Pairing of 18 active protons in the orbits above ⁷⁸Ni: quasi-spin bounds

Above a frozen core, the model keeps four levels (f5/2, p3/2, p1/2, g9/2) at ε = 0, 1.1, 2.5, 4 MeV, with room for Ω = 3, 2, 1, 5 time-reversed pairs. All 18 protons are paired (seniority 0). With p_j pairs in level j, and S₊ = Σ S_j₊ creating a pair in any state,
H = 2.2 p₂ + 5 p₃ + 8 p₄ − G S₊S₋, G = 0.4 MeV.
Bound the lowest energy E in this sector.

Bounds are rounded outwards (lower ones down, upper ones up), and the terms that go into them to the safe side. Gaps come from the printed numbers, unless stated otherwise.

The levels are quasi-spins 3/2, 1, 1/2, 5/2, with S_j₊S_j₋ = p_j(Ω_j − p_j + 1). The Fermi sea p = (3, 2, 1, 3) gives E ≤ 33.4 − 0.4·(3·1 + 2·1 + 1·1 + 3·3) = 27.4. The total quasi-spin is ≤ 11/2, so its Casimir gives S₊S₋ ≤ 9·3 = 27 and E ≥ 33.4 − 0.4·27 = 22.6. The state φ that attains 27 fills each level to 9/11, and has energy (9/11)·49.4 − 10.8 ≤ 29.619.

Schur complement. The state φ draws 9 of 11 places without replacement, so its energy variance is (9·2/10)·[354.68/11 − (49.4/11)²] ≤ 21.7357. Orthogonal to φ the quasi-spin is ≤ 9/2, so S₊S₋ ≤ 8·2 and H ≥ 33.4 − 0.4·16 = 27. With φ's energy rounded down, the lower root of (29.6181 − E)(27 − E) = 21.7357 gives E ≥ 23.466.

Two-level pieces. Write H as a sum of three pieces, each with one step of the spectrum and a share of G, so that E is at least the sum of their minima. With q pairs above level k, a piece is tridiagonal in q, for two quasi-spins that Perron–Frobenius makes maximal.
k | piece | quasi-spins | q | lowest ≥
1 | 2.2 q − 0.032 S₊S₋ | 3/2, 4 | 6 to 8 | 12.5093
2 | 2.8 q − 0.156 S₊S₋ | 5/2, 3 | 4 to 6 | 8.1257
3 | 3 q − 0.212 S₊S₋ | 3, 5/2 | 3 to 5 | 5.0453
Piece 1 has diagonal (12.528, 14.824, 17.248) and off-diagonal −0.032·(√42, √32). Shifted by −12.5093, its pivots are 0.0187, 0.0148, 2.5 > 0.
Piece 2 has diagonal (8.548, 11.192, 14.46) and off-diagonal −0.156·(√50, √48). Shifted by −8.1257, its pivots are 0.422, 0.185, 0.018 > 0.
Piece 3 has diagonal (5.82, 8.184, 11.396) and off-diagonal −0.212·(√48, √50). Shifted by −5.0453, its pivots are 0.775, 0.354, 0.0026 > 0.
Summing all three, E ≥ 25.680.

Barta. No off-diagonal element of H is positive, so E is at least the least local energy Hψ/ψ of any ψ > 0. With the amplitude Π x_j^p_j on each placement of the 9 pairs, Hψ/ψ = Σ 2ε_j p_j − G[9 + (Σ p_j/x_j)(Σ (Ω_j − p_j) x_j)]. For x = 1, 0.7954, 0.5407, 0.2561, the five lowest of the 9 fillings p and the highest are
(1, 2, 1, 5): 49.4 − 0.4·(9 + 24.8876·2) ≥ 25.889
(3, 1, 0, 5): 42.2 − 0.4·(9 + 23.7809·1.3361) ≥ 25.890
(3, 0, 1, 5): 45 − 0.4·(9 + 24.3731·1.5908) ≥ 25.890
(3, 2, 1, 3): 33.4 − 0.4·(9 + 19.0781·0.5122) ≥ 25.891
(2, 1, 1, 5): 47.2 − 0.4·(9 + 24.6304·1.7954) ≥ 25.911
(2, 2, 1, 4): 41.4 − 0.4·(9 + 21.9829·1.2561) ≥ 26.754
So E ≥ 25.889.

Cauchy–Schwarz. Here the hole ordering S₊S₋ = S₋S₊ + 7 does better. With weights w = 0.1231, 0.106, 0.0843, 0.6866 of sum 1, S₋S₊ ≤ Σ S_j₋S_j₊/w_j, so H ≥ Σ f_j(p_j) − 2.8 with convex f_j:
f₁ = −(0.4/0.1231)(p + 1)(3 − p), increments −3.249, 3.249, 9.748
f₂ = 2.2 p − (0.4/0.106)(p + 1)(2 − p), increments 2.200, 9.747
f₃ = 5 p − (0.4/0.0843)(p + 1)(1 − p), increments 9.745
f₄ = 8 p − (0.4/0.6866)(p + 1)(5 − p), increments 6.252, 7.417, 8.583, 9.748, 10.913
The 9 smallest increments end at 9.748 (next: 9.748) and give p = (2, 2, 1, 4), so E ≥ −9.7482 + 4.4 + 5 + 29.087 − 2.8 ≥ 25.938.

The projected BCS state (S₁₊ + 0.78 S₂₊ + 0.51 S₃₊ + 0.23 S₄₊)⁹|0⟩/9! has a squared norm of about 0.000182, the t⁹ coefficient of (1 + t)³ (1 + 0.6084 t)² (1 + 0.2601 t) (1 + 0.0529 t)⁵. It has ⟨p⟩ ≈ 2.93, 1.93, 0.915, 3.23 and, from unrounded values, Σ 2ε_j⟨p_j⟩ ≤ 34.62828 and ⟨S₊S₋⟩ ≥ 21.55197, so E ≤ 34.62828 − 0.4·21.55197 ≤ 26.0075. Barta's least and greatest local energies Hψ/ψ for a converged ψ > 0 (9 components, 10 ms) give 26.0063 ≤ E ≤ 26.0064, with ⟨p⟩ ≈ 2.93, 1.92, 0.913, 3.23. That upper bound is a gain of 1.3936 MeV on the sea, of which this projected state misses 0.079%.

The column G = 0.4 gives the gap from each lower bound above to 26.0064, as a share of that gain. The other two use their own gains, and retuned, unrounded bounds.
method | G = 0.1 | G = 0.4 | G = 1.6 | time
Casimir | 1275% | 244% | 44% | <1 ms
Schur | 2951% | 182% | 4.3% | <1 ms
two-level pieces | 79% | 23% | 1.8% | 30 ms
Barta | 19% | 8.4% | 0.78% | 10 ms
Cauchy–Schwarz | 0.29% | 4.9% | 20% | 40 ms